The order of the low levels of BeHe₂⁶⁺ (isosceles triangle with apex angle 120°, R = 1.5 bohr)

Two electrons move in the continuum around fixed nuclei: He(1) and He(2) are each a distance R from Be, at an angle of 120°, where R = 1.5. In atomic units Ĥ = h₁ + h₂ + 1/r₁₂, with h = −∇²/2 − 2/r_He(1) − 4/r_Be − 2/r_He(2). Energies omit the nuclear repulsion, 2·8/1.5 + 4/2.598 ≈ 12.206. The point group is C2v, with He(1) at (0, 1.30, −0.38), Be at (0, 0, 0.38) and He(2) at (0, −1.30, −0.38). Levels are numbered 1¹A₁, 2¹A₁, … in each sector. How much of their order can be proved?

Bounds are rounded outwards (lower ones down, upper ones up). Gaps come from the printed numbers.

The states of h below −1.57 are counted by the eigenvalues above 1 of its Birman–Schwinger kernel. Expanding that in 1950 Sturmians, with a bound on the rest, shows that eigenvalue number 29 is at most 0.975, so there are only 28: 12×a₁ + 7×b₂ + 6×b₁ + 3×a₂. Gaussian orbitals |i⟩ approximate those, and 2×b₁ + 4×a₁ + 3×b₂ + a₂ more allow for correlation. Bounds on their residuals prove h ≥ Σ eᵢ|i⟩⟨i| − 1.57(1 − P), where P projects on all 38. These are the main ones used below, with their radius about the centre of charge, their mean inverse distance from each kind of centre (which shows where they sit) and their e:

orbital | √⟨r²⟩ | ⟨1/r_He(1)⟩ | ⟨1/r_Be⟩ | e
1a₁ | 0.564 | 0.67 | 3.99 | −10.681
1b₂ | 1.32 | 1.19 | 0.85 | −5.599
2a₁ | 1.31 | 1.17 | 0.94 | −5.562
1b₁ | 1.20 | 0.62 | 1.10 | −4.375
3a₁ | 1.4 | 0.66 | 1.06 | −4.184
2b₂ | 1.5 | 0.83 | 0.99 | −3.663
4a₁ | 1.6 | 0.76 | 0.97 | −3.581
1a₂ | 1.8 | 0.63 | 0.64 | −3.019
5a₁ | 1.9 | 0.61 | 0.73 | −2.969
2b₁ | 1.9 | 0.54 | 0.68 | −2.796
3b₂ | 2.2 | 0.59 | 0.62 | −2.772

Without repulsion a configuration has its bare energy, the sum of its e. A state with an electron outside P is only known to lie above −10.681 − 1.57 = −12.251, a ceiling on every bound from these orbitals. Bazley's projection restores part of the repulsion: by Cauchy–Schwarz, 1/r₁₂ is at least the operator that is (Q r₁₂ Q)⁻¹ on a set Q of configurations and 0 elsewhere, so that replacement lowers every level. Here Q holds all 1444 products, and the true Ĥ in the same space gives upper bounds (34 s). Each gap is relative to the level's distance below the one-electron ion at −10.676.

level | leading configuration (uncertified) | its bare energy | lower | upper | gap
1¹A₁ | (1a₁)² 98% | −10.681 − 10.681 = −21.362 | −19.239 | −19.005 | 2.8%
1³B₂ | 1a₁ 1b₂ 98% | −10.681 − 5.599 = −16.280 | −15.511 | −15.494 | 0.35%
1³A₁ | 1a₁ 2a₁ 99% | −10.681 − 5.562 = −16.243 | −15.490 | −15.472 | 0.38%
1¹B₂ | 1a₁ 1b₂ 97% | −10.681 − 5.599 = −16.280 | −15.471 | −15.448 | 0.48%
2¹A₁ | 1a₁ 2a₁ 96% | −10.681 − 5.562 = −16.243 | −15.404 | −15.359 | 0.96%
1³B₁ | 1a₁ 1b₁ 97% | −10.681 − 4.375 = −15.056 | −14.147 | −14.119 | 0.81%
1¹B₁ | 1a₁ 1b₁ 94% | −10.681 − 4.375 = −15.056 | −14.066 | −14.012 | 1.6%
2³A₁ | 1a₁ 3a₁ 96% | −10.681 − 4.184 = −14.865 | −13.997 | −13.971 | 0.79%
3¹A₁ | 1a₁ 3a₁ 92% | −10.681 − 4.184 = −14.865 | −13.925 | −13.876 | 1.5%
3³A₁ | 1a₁ 4a₁ 97% | −10.681 − 3.581 = −14.262 | −13.544 | −13.515 | 1.0%
2³B₂ | 1a₁ 2b₂ 96% | −10.681 − 3.663 = −14.344 | −13.524 | −13.490 | 1.2%
4¹A₁ | 1a₁ 4a₁ 88% | −10.681 − 3.581 = −14.262 | −13.474 | −13.410 | 2.3%
2¹B₂ | 1a₁ 2b₂ 91% | −10.681 − 3.663 = −14.344 | −13.454 | −13.396 | 2.1%
1³A₂ | 1a₁ 1a₂ 98% | −10.681 − 3.019 = −13.700 | −13.101 | −13.083 | 0.75%
1¹A₂ | 1a₁ 1a₂ 98% | −10.681 − 3.019 = −13.700 | −13.099 | −13.079 | 0.83%
4³A₁ | 1a₁ 5a₁ 91% | −10.681 − 2.969 = −13.650 | −13.046 | −13.021 | 1.1%
5¹A₁ | 1a₁ 5a₁ 85% | −10.681 − 2.969 = −13.650 | −12.998 | −12.946 | 2.3%
3³B₂ | 1a₁ 3b₂ 94% | −10.681 − 2.772 = −13.453 | −12.901 | −12.883 | 0.82%
3¹B₂ | 1a₁ 3b₂ 88% | −10.681 − 2.772 = −13.453 | −12.881 | −12.853 | 1.3%
2³B₁ | 1a₁ 2b₁ 95% | −10.681 − 2.796 = −13.477 | −12.875 | −12.849 | 1.2%
2¹B₁ | 1a₁ 2b₁ 92% | −10.681 − 2.796 = −13.477 | −12.856 | −12.821 | 1.6%

The same calculation puts every other level at −12.805 or above, so exactly 11·1 + 10·3 = 41 states lie lower, counting each level's spin and spatial degeneracy. The proved order is 1¹A₁ < 1³B₂ < 1³A₁ < 1¹B₂ < 2¹A₁ < 1³B₁ < 1¹B₁ < 2³A₁ < 3¹A₁ < {3³A₁, 2³B₂} < {4¹A₁, 2¹B₂} < {1³A₂, 1¹A₂} < 4³A₁ < 5¹A₁ < 3³B₂ < {3¹B₂, 2³B₁, 2¹B₁}, with overlapping enclosures in braces. Repulsion puts 3³A₁ below 2¹B₂, although 1a₁ 4a₁ starts 0.082 above 1a₁ 2b₂.

Separate Temple–Lehmann bounds with correlated Gaussians narrow 1¹A₁ to [−19.0189974, −19.0189693], 1³B₂ to [−15.4954693, −15.4953978] and 1³A₁ to [−15.473851, −15.473724].

Where one configuration makes up at least half of both a triplet and a singlet of the same symmetry, the best of these enclosures test Hund's rule. The means are those of the pure configuration in each spin:

configuration | levels | ⟨r₁₂⟩ | ⟨1/r₁₂⟩ | singlet − triplet | lower level
1a₁ 1b₂ | 1³B₂, 1¹B₂ | 1.42, 1.37 | 0.807, 0.884 | [0.0243978, 0.0474693] | triplet
1a₁ 2a₁ | 1³A₁, 2¹A₁ | 1.44, 1.40 | 0.788, 0.922 | [0.069724, 0.114851] | triplet
1a₁ 1b₁ | 1³B₁, 1¹B₁ | 1.21, 1.13 | 0.982, 1.15 | [0.053, 0.135] | triplet
1a₁ 3a₁ | 2³A₁, 3¹A₁ | 1.29, 1.22 | 0.934, 1.09 | [0.046, 0.121] | triplet
1a₁ 4a₁ | 3³A₁, 4¹A₁ | 1.53, 1.51 | 0.764, 0.901 | [0.041, 0.134] | triplet
1a₁ 2b₂ | 2³B₂, 2¹B₂ | 1.43, 1.38 | 0.879, 1.02 | [0.036, 0.128] | triplet
1a₁ 1a₂ | 1³A₂, 1¹A₂ | 1.79, 1.79 | 0.636, 0.644 | [−0.016, 0.022] | undecided
1a₁ 5a₁ | 4³A₁, 5¹A₁ | 1.93, 1.91 | 0.652, 0.724 | [0.023, 0.100] | triplet
1a₁ 3b₂ | 3³B₂, 3¹B₂ | 2.04, 2.04 | 0.595, 0.632 | [0.002, 0.048] | triplet
1a₁ 2b₁ | 2³B₁, 2¹B₁ | 1.87, 1.86 | 0.646, 0.684 | [−0.007, 0.054] | undecided